Bounding an observable with 2-RDM conditions: 8 electrons in 7 orbitals of carbonyl selenide with its C–Se bond stretched to 2.75 Å

Carbonyl selenide (COSe, SMILES O=C=[Se]), with its C–Se bond stretched from 1.67 to 2.75 Å. It lies along z. Bond lengths in Å: O–C 1.15. We keep 8 electrons in 7 atom-centred combinations of RHF/def2-SVP orbitals, and freeze the other 40. They are 1 = sp(C), 2 = s(Se), 3 = px(O), 4 = px(C), 5 = py(O), 6 = py(C), 7 = pz(Se).

H = Σ h_pq E_pq + ½ Σ (pq|rs)(E_pq E_rs − δ_qr E_ps), where E_pq = a_p†a_q + b_p†b_q, and a and b annihilate up and down electrons. Our bounds are for this finite model, defined by these rounded integrals, with h_pq = h_qp, (pq|rs) = (qp|rs) = (rs|pq) and all others zero. All energies are in millihartree.
h11 = −3154, h22 = −2335, h33 = −3420, h44 = −3037, h55 = −3420, h66 = −3037, h77 = −1916, h12 = 1, h17 = −86, h27 = −204, h34 = −157, h56 = −157
(11|11) = 667, (11|22) = 219, (11|33) = 318, (11|44) = 576, (11|55) = 318, (11|66) = 576, (11|77) = 242, (22|22) = 484, (22|33) = 134, (22|44) = 187, (22|55) = 134, (22|66) = 187, (22|77) = 436, (33|33) = 836, (33|44) = 390, (33|55) = 751, (33|66) = 380, (33|77) = 142, (44|44) = 642, (44|55) = 380, (44|66) = 576, (44|77) = 202, (55|55) = 836, (55|66) = 390, (55|77) = 142, (66|66) = 642, (66|77) = 202, (77|77) = 435
(12|12) = 1, (13|13) = 2, (14|14) = 91, (15|15) = 2, (16|16) = 91, (17|17) = 4, (24|24) = 1, (26|26) = 1, (27|27) = 93, (34|34) = 7, (35|35) = 42, (36|36) = 1, (45|45) = 1, (46|46) = 33, (47|47) = 1, (56|56) = 7, (67|67) = 1
(11|12) = −10, (11|17) = 3, (11|27) = 50, (11|34) = −13, (11|56) = −13, (22|12) = 1, (22|17) = −11, (22|27) = −1, (22|34) = −3, (22|56) = −3, (33|12) = −6, (33|17) = 3, (33|27) = 20, (33|34) = −10, (33|56) = −9, (44|12) = −11, (44|17) = 1, (44|27) = 37, (44|56) = −1, (55|12) = −6, (55|17) = 3, (55|27) = 20, (55|34) = −9, (55|56) = −10, (66|12) = −11, (66|17) = 1, (66|27) = 37, (66|34) = −1, (77|12) = 3, (77|17) = −7, (77|27) = 8, (77|34) = −4, (77|56) = −4
(12|27) = −6, (13|14) = −10, (14|23) = 1, (14|24) = −3, (14|37) = 1, (14|47) = 1, (15|16) = −10, (16|25) = 1, (16|26) = −3, (16|57) = 1, (16|67) = 1, (17|27) = 10, (27|34) = −1, (27|56) = −1, (34|56) = 5, (35|36) = −1, (35|45) = −1, (35|46) = 5, (36|45) = 1

We want two-sided bounds on A = E63², twice the amplitude for moving a pair from px(O) to py(C), in the lowest singlet. Which conditions matter for it? The variational 2-RDM (two-electron reduced density matrix) lower bound, or bootstrap, is a semidefinite program. Its unknowns are the one- and two-body moments (expectation values), and it minimizes ⟨H⟩ under conditions that the true state meets. The moments that it finds, the minimizer, need not be those of any state. They can be taken real, and averaged over spin rotations and the changes of orbitals' signs that leave H unchanged. We start with the sum rules ⟨N⟩ = 8, ⟨E_pq N⟩ = 8⟨E_pq⟩ and ⟨S²⟩ = 0, and with ⟨O†O⟩ ≥ 0 for every O that removes two electrons (the P condition), adds two (Q) or moves one (G). To bound A, we minimize ⟨A⟩ or ⟨−A⟩ instead, with the ceiling ⟨H⟩ ≤ −15247.68, which is just above the energy of the trial state. At each step we try further conditions, going on to larger ones, up to a limit, if none gains much. We shortlist them by their results, and from that list keep the cheapest that narrows the range at least two thirds as much as the best. Tables also give the gain in the energy bound.

For orbital 1, say, α1 = a1†a1, β1 = b1†b1, α1′ = 1 − α1, n1 = E11, m1 = 2 − n1, q1 = n1 − 1, S1 is its spin, and z1, s1 and d1 project on zero, single and double occupation. A configuration lists the number of electrons in each orbital. We compare with a trial state, here the lowest singlet eigenvector, at −15247.689. Its main configurations, with their weights rounded down, are 2211200 24.7%, 2220110 24.7%, 2211110 14.8%, 2220200 14.5%, 1211201 3.4%, 1220111 3.4%. Numbers are computed in floating point unless they are called proved. Proved bounds are rounded outwards. Unproved energies and gains can be off by 1 in their last digit, as we round them so that they add up. Working uses the printed numbers, an expectation value given without working uses the unrounded moments, and a 0 may be a small number rounded.

The trial state has ⟨A⟩ = −0.0073. Adding λA to H, made Hermitian, would change its energy by λ⟨A⟩ − ½χλ² to second order, with χ = 0.33 per hartree. So actual states with a small extra energy g can shift ⟨A⟩ by about √(2χg). P, Q and G bound the energy by −15257.786, which is g = 10.106 below the ceiling, and that suggests a range of ±0.0817. Diagonalizing H + λA for all λ shows that actual singlet states within that g shift it by −0.0837 and +0.0835 at most.

Step 1. The range is −0.1222 to 0.1304, a width of 0.2526. We always look at the end that is further from the trial state's value. Here that is the upper end, the minimizer of ⟨−A⟩. We show a few of the moments, rounded, in units of 10⁻⁴. We mostly pick ones that differ a lot from the trial state's, or that A or a test below depends on.
moment | meaning | trial state | minimizer
q5 | excess electrons in py(O) | 4454 | 4694
S1·S4 | spin correlation of sp(C) and px(C) | 49 | 228
S3·S7 | spin correlation of px(O) and pz(Se) | 49 | 238
S4·S7 | spin correlation of px(C) and pz(Se) | −55 | −290
E41² | a pair from sp(C) to px(C) | −969 | −1667
E63² | a pair from px(O) to py(C) | −73 | 1304
E65m5 | an electron from py(O) to py(C), times holes in py(O) | 1868 | 1564
Against the trial state, the minimizer changes the terms of H that move no electrons by −10.56. Among the others, it saves most on moving a pair from sp(C) to px(C) (−6.35), then a pair from sp(C) to py(C) (−4.92), then a pair from s(Se) to pz(Se) (−2.08).

In the first two steps we search separately for broken equations ⟨[H, E_pq]⟩ = 0, and may reserve a numbered test for one of them, even if other kinds of test promise more. To find the other numbered tests, we scan thousands of simple inequalities at the minimizer, and pick a few that it breaks, favouring short ones with a large estimated gain.

(1) An eigenstate's energy doesn't change to first order when py(O) is rotated into py(C), so ⟨[H, E65]⟩ = 0. We write out the commutator's largest terms, with the moments as plain numbers, and add the others last.
⟨[H, E65]⟩ = ⟨308 E65 − 371 E65q3 − 193.5 q5 + 193.5 q6 + 196 E65q4 + 432 E65m5 + 238 E65n6 + …⟩ = 308(0.7976) − 371(0.3999) − 193.5(0.4694) + 193.5(−0.4316) + 196(−0.4019) + 432(0.1564) + 238(0.1499) + 30.63 ≈ −21.95, which is impossible.

(2) An odd number of electrons in px(O), px(C), py(O) and py(C) leaves a net spin. With Y = q3 + q4 + q5 + q6 − 1 and T = S3 + S4 − S5 − S6, Y + 2Tz is odd, so its square is at least 1, and averaging over rotations gives 3Y² + 4T² ≥ 3.
⟨Y²⟩ = ⟨5 − 2 q3 − 2 q4 − 2 q5 − 2 q6 − s3 − s4 − s5 − s6 + 2 q3q4 + 2 q3q5 + 2 q3q6 + 2 q4q5 + 2 q4q6 + 2 q5q6⟩ = 50000 − 2(4323) − 2(−4262) − 2(4694) − 2(−4316) − 4944 − 4989 − 4725 − 4601 + 2(−4966) + 2(991) + 2(−1186) + 2(−1026) + 2(1042) + 2(−4980) = 9613
⟨T²⟩ = ⟨¾ s3 + ¾ s4 + ¾ s5 + ¾ s6 + 2 S3·S4 − 2 S3·S5 − 2 S3·S6 − 2 S4·S5 − 2 S4·S6 + 2 S5·S6⟩ = ¾(4944) + ¾(4989) + ¾(4725) + ¾(4601) + 2(−3715) − 2(122) − 2(−124) − 2(−132) − 2(150) + 2(−3465) ≈ 52
⟨3Y² + 4T² − 3⟩ = 3(9613) + 4(52) − 30000 = −953, which is impossible. The trial state gives 384.

Erdahl's T2 condition is ⟨O†O + OO†⟩ ≥ 0 for any sum O of products of a creator followed by two annihilators. The three-body terms cancel.
(3) This tests the amplitude for moving a pair from sp(C) to px(C) with the T2 operators u = E14a3, v = E13a4 and w = E41a3, writing (u,v) for ⟨u†v + vu†⟩.
(u,u) = ⟨½ − ½ q3 − ½ q4 + ½ m1q3 + ½ m1q4 + ½ q3q4 − 2 S1·S4⟩ = 2019
(v,v) = ⟨½ − ½ q3 − ½ q4 + ½ m1q3 + ½ m1q4 + ½ q3q4 − 2 S1·S3⟩ = 2889
(w,w) = ⟨½ + ½ q3 − ½ q4 − ½ m1q3 + ½ m1q4 − ½ q3q4 − 2 S1·S4⟩ = 11056
(u,v) = ⟨−¼ + ¼ q3 + ¼ q4 − ¼ m1q3 − ¼ m1q4 − ¼ q3q4 + S1·S3 + S1·S4 − S3·S4⟩ = 2499
(u,w) = ⟨E41²⟩ = −1667
(v,w) = ⟨−½ E41²⟩ = 833
For O = 5u − 4v + w, (O,O) = 25(2019) + 16(2889) + 11056 − 40(2499) + 10(−1667) − 8(833) = −15539, which is impossible. The trial state gives 7288.

T1 is like T2, but for products of three annihilators. Braces limit O to some orbitals. Three sets in braces give the orbitals for each of O's three factors. We can ask that a few orbitals have a positive reduced density matrix, with only the electron numbers and spins that the other orbitals can complete. Its higher moments are new unknowns, shared with any other condition on those orbitals. A triangle inequality says that the probabilities of an occupation pattern on three spin orbitals and of its opposite have a nonnegative sum. The Brillouin conditions are ⟨[H, E_pq]⟩ = 0, which holds in any eigenstate.
A condition's cost is its number of Lagrange multipliers: one for an equation or inequality, and r(r + 1)/2 for each spin block with r rows, which makes 3724 for P, Q and G.
To search for good orbitals for a type of condition, we estimate the gains of many choices for the end that we look at, solve with up to three of the most promising, and list the best for that end. Other candidates may just take the orbitals of a numbered test. In all we solve with 16 conditions, and list 10.
condition | cost | energy gain | least ⟨A⟩ | greatest ⟨A⟩ | width
(1) alone | 1 | 0.000 | −0.1212 | 0.1291 | 0.2503
(2) alone | 1 | 0.000 | −0.1214 | 0.1285 | 0.2499
Brillouin conditions | 21 | 0.000 | −0.1208 | 0.1287 | 0.2495
T2 on {5,6} | 39 | 0.001 | −0.1215 | 0.1299 | 0.2514
density matrix of {1,3,4} | 105 | 1.188 | −0.1115 | 0.1044 | 0.2159
density matrix of {3,4,6} | 105 | 0.281 | −0.0950 | 0.0855 | 0.1805
T1 on {1,3,4,6} | 220 | 0.606 | −0.1180 | 0.1048 | 0.2228
T2 on {1,3,4} | 423 | 0.585 | −0.1147 | 0.1111 | 0.2258
T2 on {3,4,5,6}†{3,6}{4,5} | 664 | 0.134 | −0.1112 | 0.1069 | 0.2181
all triangle inequalities | 728 | 0.066 | −0.1206 | 0.1279 | 0.2485
The Brillouin conditions close 0% of the energy gap, and 1% of the range. We keep the density matrix of {3,4,6}.

Step 2. We look at the upper end, the minimizer of ⟨−A⟩.
moment | meaning | trial state | minimizer
z1 | sp(C) empty | 127 | 214
m1n7 | holes in sp(C) times electrons in pz(Se) | 1329 | 1757
S4·S7 | spin correlation of px(C) and pz(Se) | −55 | −271
E61² | a pair from sp(C) to py(C) | −969 | −1415
E63² | a pair from px(O) to py(C) | −73 | 855

(4) An odd number of electrons in sp(C), s(Se) and pz(Se) leaves a net spin. With Y = m1 + m2 − n7 − 1 and T = S1 + S2 + S7, Y + 2Tz is odd, so 3Y² + 4T² ≥ 3.
⟨Y²⟩ = ⟨1 − m1 − m2 + 3 n7 + 2 z1 + 2 z2 + 2 d7 + 2 m1m2 − 2 m1n7 − 2 m2n7⟩ = 10000 − 1828 − 204 + 3(1725) + 2(214) + 2(98) + 2(96) + 2(40) − 2(1757) − 2(402) = 9721
⟨T²⟩ = ⟨¾ s1 + ¾ s2 + ¾ s7 + 2 S1·S2 + 2 S1·S7 + 2 S2·S7⟩ = ¾(1400) + ¾(8) + ¾(1534) + 2(−3) + 2(−1051) + 2(−2) = 94.5
⟨3Y² + 4T² − 3⟩ = 3(9721) + 4(94.5) − 30000 = −459, which is impossible. The trial state gives 86.

(5) W = 5 S1·S7 − 3 S1·S4 vanishes unless sp(C) has an unpaired electron. If only orbital 7 has one too, W ≥ −15/4, and if only 4 has, W ≥ −¾. If both have, W is ½ in the quartet and −4 or 3 in the doublets. So W ≥ −4 s1.
⟨4 s1 + 5 S1·S7 − 3 S1·S4⟩ = 4(1400) + 5(−1051) − 3(235) = −360, which is impossible. The trial state gives 228.

The stability condition is ⟨[O†, [H, O]]⟩ ≥ 0 for every combination O of the E_pq, which keeps N and S and so can't lower the energy.
We solve with 13 conditions, and list 9.
condition | cost | energy gain | least ⟨A⟩ | greatest ⟨A⟩ | width
(4) alone | 1 | 0.144 | −0.0948 | 0.0846 | 0.1794
(5) alone | 1 | 0.166 | −0.0937 | 0.0835 | 0.1772
Brillouin conditions | 21 | 0.000 | −0.0937 | 0.0847 | 0.1784
(4) for every choice of orbitals | 35 | 0.146 | −0.0948 | 0.0846 | 0.1794
density matrix of {1,4,7} | 105 | 0.672 | −0.0912 | 0.0811 | 0.1723
T1 on {1,2,6,7} | 220 | 0.645 | −0.0929 | 0.0824 | 0.1753
density matrices of {1,3,4}, {1,4,7}, {1,5,6} and {1,6,7} | 420 | 3.716 | −0.0810 | 0.0684 | 0.1494
T2 on {1,4,7} | 423 | 0.500 | −0.0919 | 0.0819 | 0.1738
stability condition | 1225 | 0.002 | −0.0935 | 0.0855 | 0.1790
We keep the density matrices of {1,3,4}, {1,4,7}, {1,5,6} and {1,6,7}.

Step 3. We look at the upper end, the minimizer of ⟨−A⟩.
moment | meaning | trial state | minimizer
m1n7 | holes in sp(C) times electrons in pz(Se) | 1329 | 1675
m2n7 | holes in s(Se) times electrons in pz(Se) | 324 | 372
S4·S7 | spin correlation of px(C) and pz(Se) | −55 | −125
E61² | a pair from sp(C) to py(C) | −969 | −1198
E63² | a pair from px(O) to py(C) | −73 | 684

(6) An odd number of electrons in sp(C), s(Se) and pz(Se) leaves a net spin. With Y = m1 + m2 − n7 − 1 and T = S1 − S2 + S7, Y + 2Tz is odd, so 3Y² + 4T² ≥ 3.
⟨Y²⟩ = ⟨1 − m1 − m2 + 3 n7 + 2 z1 + 2 z2 + 2 d7 + 2 m1m2 − 2 m1n7 − 2 m2n7⟩ = 10000 − 1750 − 189 + 3(1615) + 2(171) + 2(87) + 2(90) + 2(141) − 2(1675) − 2(372) = 9790
⟨T²⟩ = ⟨¾ s1 + ¾ s2 + ¾ s7 − 2 S1·S2 + 2 S1·S7 − 2 S2·S7⟩ = ¾(1408) + ¾(15) + ¾(1434) − 2(9) + 2(−1031) − 2(−2) ≈ 67
⟨3Y² + 4T² − 3⟩ = 3(9790) + 4(67) − 30000 = −362, which is impossible. The trial state gives 134.

(7) X = n7 − m2, the electrons in s(Se) and pz(Se) less 2, takes integer values, so X² ≥ X.
⟨X⟩ = ⟨n7 − m2⟩ = 1615 − 189 = 1426
⟨X²⟩ = ⟨m2 + n7 + 2 z2 + 2 d7 − 2 m2n7⟩ = 189 + 1615 + 2(87) + 2(90) − 2(372) = 1414
⟨½X(X − 1)⟩ = ½(1414) − ½(1426) = −6, which is impossible. The trial state gives 15.1.

T2′ extends T2 by letting each of its two squares add its own single annihilators, on any of the same orbitals, to O. Doublet or quartet limits O to that spin.
We solve with 20 conditions, and list 10. From a long list like this one we also drop some at random, but never the best of all for that end.
condition | cost | energy gain | least ⟨A⟩ | greatest ⟨A⟩ | width
(7) for every choice of orbitals | 21 | 0.079 | −0.0810 | 0.0684 | 0.1494
Brillouin conditions | 21 | 0.111 | −0.0797 | 0.0672 | 0.1469
(6) for every choice of orbitals | 105 | 0.006 | −0.0806 | 0.0678 | 0.1484
density matrix of {1,2,7} | 105 | 1.020 | −0.0757 | 0.0628 | 0.1385
T1 on {1,4,6}{1,3,4,5}{3,5,6,7} | 1786 | 1.349 | −0.0703 | 0.0547 | 0.1250
T2′ on {3,4,5,6}†{4,6}{3,4,5,6} | 1806 | 0.625 | −0.0767 | 0.0627 | 0.1394
T2 on {3,4,5,6} | 2380 | 0.682 | −0.0765 | 0.0626 | 0.1391
T1 on {1,3,4,5,6,7} | 2695 | 1.680 | −0.0688 | 0.0504 | 0.1192
quartet T2 on {1,3,4,5,6}†{1,4,5,6,7}{3,4,5,6,7} | 2850 | 1.456 | −0.0687 | 0.0527 | 0.1214
T1 on {1,3,4,6,7}{1,3,4,6,7}{2,3,4,5,6,7} | 4560 | 2.365 | −0.0654 | 0.0469 | 0.1123
We keep T1 on {1,3,4,5,6,7}.

Step 4. We look at the lower end, the minimizer of ⟨A⟩.
moment | meaning | trial state | minimizer
m1m2 | holes in sp(C) times holes in s(Se) | 6 | 130
S5·S7 | spin correlation of py(O) and pz(Se) | 49 | 87
E71 | an electron from sp(C) to pz(Se) | 4785 | 4883
E41² | a pair from sp(C) to px(C) | −969 | −1090
E63² | a pair from px(O) to py(C) | −73 | −688

We solve with 25 conditions, and list 10.
condition | cost | energy gain | least ⟨A⟩ | greatest ⟨A⟩ | width
Brillouin conditions | 21 | 0.126 | −0.0678 | 0.0490 | 0.1168
T2′ on {1,2,7} | 606 | 0.664 | −0.0656 | 0.0464 | 0.1120
density matrix of {1,3,5,6} | 902 | 1.033 | −0.0564 | 0.0409 | 0.0973
quartet T2 on {1,2,5,6,7} | 1275 | 0.518 | −0.0640 | 0.0466 | 0.1106
T1 on {1,2,3,4,6,7} | 2695 | 1.046 | −0.0614 | 0.0432 | 0.1046
quartet T2 on {1,3,4,5,6,7} | 4095 | 0.687 | −0.0611 | 0.0455 | 0.1066
T2′ on {1,2,4,7}†{1,2,7}{1,3,4,7} | 4761 | 1.020 | −0.0612 | 0.0436 | 0.1048
all of T1 | 6958 | 1.324 | −0.0596 | 0.0410 | 0.1006
T2′ on {1,2,3,5,7} | 10455 | 1.195 | −0.0596 | 0.0417 | 0.1013
quartet T2 | 10878 | 1.446 | −0.0562 | 0.0398 | 0.0960
We keep the density matrix of {1,3,5,6}.

Step 5. We look at the lower end, the minimizer of ⟨A⟩.
moment | meaning | trial state | minimizer
m1m2 | holes in sp(C) times holes in s(Se) | 6 | 161
S1·S7 | spin correlation of sp(C) and pz(Se) | −938 | −1018
S3·S7 | spin correlation of px(O) and pz(Se) | 49 | 90
E71 | an electron from sp(C) to pz(Se) | 4785 | 4917
E63² | a pair from px(O) to py(C) | −73 | −564

(8) This tests the amplitude for moving a pair from sp(C) to pz(Se) with the T2 operators u = b1†a2a7, v = b1†a1a7 and w = b7†a1a2.
(u,u) = ⟨β1′α2α7 + β1α2′α7′⟩ = ⟨½ m2 − ¼ m1m2 + ¼ m1n7 − ¼ m2n7 + ⅓ S1·S2 + ⅓ S1·S7 + ⅓ S2·S7⟩ = 13
(v,v) = ⟨α1β1′α7 + α1′β1α7′⟩ = ⟨½ m1 − z1 + ⅔ S1·S7⟩ = 9
(w,w) = ⟨α1α2β7′ + α1′α2′β7⟩ = ⟨1 − ½ m1 − ½ m2 − ½ n7 + ¼ m1m2 + ¼ m1n7 + ¼ m2n7 + ⅓ S1·S2 + ⅓ S1·S7 + ⅓ S2·S7⟩ = 8504
(u,v) = ⟨−a2†a1 + a2†a1β1′ + a2†a1α7⟩ = ⟨−½ E21 + ½ E21m1 + ⅙ E21n7 − ⅙ E71E27⟩ = 10
(u,w) = ⟨a7†b7†b1a1⟩ = ⟨½ E71²⟩ = 311
(v,w) = ⟨−a7†b7†b1a2⟩ = ⟨−½ E71E72⟩ = −35
For O = 20u − 15v − w, (O,O) = 400(13) + 225(9) + 8504 − 600(10) − 40(311) + 30(−35) = −3761, which is impossible. The trial state gives 3604.

Three-positivity is ⟨O†O⟩ ≥ 0 for every O with terms of degree one and three, with the three-body moments as new unknowns.
We solve with 18 conditions, and list 10.
condition | cost | energy gain | least ⟨A⟩ | greatest ⟨A⟩ | width
Brillouin conditions | 21 | 0.128 | −0.0553 | 0.0397 | 0.0950
density matrix of {1,2,7} | 105 | 1.342 | −0.0470 | 0.0310 | 0.0780
T2 on {1,7}†{1,2}{2,7} | 126 | 0.153 | −0.0559 | 0.0400 | 0.0959
T2 on {1,2,7} | 423 | 0.334 | −0.0548 | 0.0388 | 0.0936
all triangle inequalities | 728 | 0.045 | −0.0559 | 0.0404 | 0.0963
three-positivity on {1,2,7} | 1094 | 1.301 | −0.0475 | 0.0315 | 0.0790
quartet T2 on {1,2,4,5,6,7} | 4095 | 0.675 | −0.0523 | 0.0358 | 0.0881
quartet T2 on {1,2,3,4,5,7}†{1,3,5,6,7}{2,3,5,6,7} | 4095 | 0.698 | −0.0519 | 0.0359 | 0.0878
quartet T2 on {1,3,4,5,7}†{1,3,4,5,6,7}{2,3,4,5,6,7} | 5565 | 0.837 | −0.0508 | 0.0350 | 0.0858
all of T1 | 6958 | 1.142 | −0.0473 | 0.0316 | 0.0789
We keep the density matrix of {1,2,7}.

Step 6. We look at the lower end, the minimizer of ⟨A⟩.
moment | meaning | trial state | minimizer
S3·S6 | spin correlation of px(O) and py(C) | −117 | −140
S6·S7 | spin correlation of py(C) and pz(Se) | −55 | −73
E71 | an electron from sp(C) to pz(Se) | 4785 | 4848
E53² | a pair from px(O) to py(O) | −69 | −258
E63² | a pair from px(O) to py(C) | −73 | −470

We solve with 14 conditions, and list 8.
condition | cost | energy gain | least ⟨A⟩ | greatest ⟨A⟩ | width
Brillouin conditions | 21 | 0.054 | −0.0462 | 0.0301 | 0.0763
density matrices of {1,3,4,5} and {1,3,4,6} | 1804 | 1.266 | −0.0305 | 0.0157 | 0.0462
T1 on {1,2,3,4,5,6} | 2695 | 0.012 | −0.0467 | 0.0307 | 0.0774
T2′ on {1,3,4,5} | 2928 | 0.331 | −0.0434 | 0.0286 | 0.0720
T2 on {1,2,4,7}†{2,3,4}{1,3,4,7} | 3906 | 0.133 | −0.0454 | 0.0292 | 0.0746
quartet T2 on {1,2,3,4,5,6,7}†{1,4,5,6,7}{3,4,5,6,7} | 5565 | 0.293 | −0.0431 | 0.0278 | 0.0709
all of T1 | 6958 | 0.091 | −0.0457 | 0.0293 | 0.0750
T2′ on {1,3,4,5,6}†{1,3,6}{1,2,3,4,5} | 11983 | 0.622 | −0.0399 | 0.0239 | 0.0638
We keep the density matrices of {1,3,4,5} and {1,3,4,6}.

For comparison, we add whole conditions to P, Q and G in place of ours.
condition | cost | energy gap | width | width with the Brillouin conditions too
all of T1 | 6958 | 3.240 | 0.1120 | 0.1116
all of T2′ | 74781 | 0.381 | 0.0320 | 0.0320

For the conditions that we kept, the Lagrange multipliers write A and −A as constants plus terms with nonnegative expectation values (sum-of-squares certificates, too long to print). Rounding them and the trial state, checking in exact arithmetic and rounding the result outwards proves −0.0305 ≤ ⟨A⟩ ≤ 0.0157.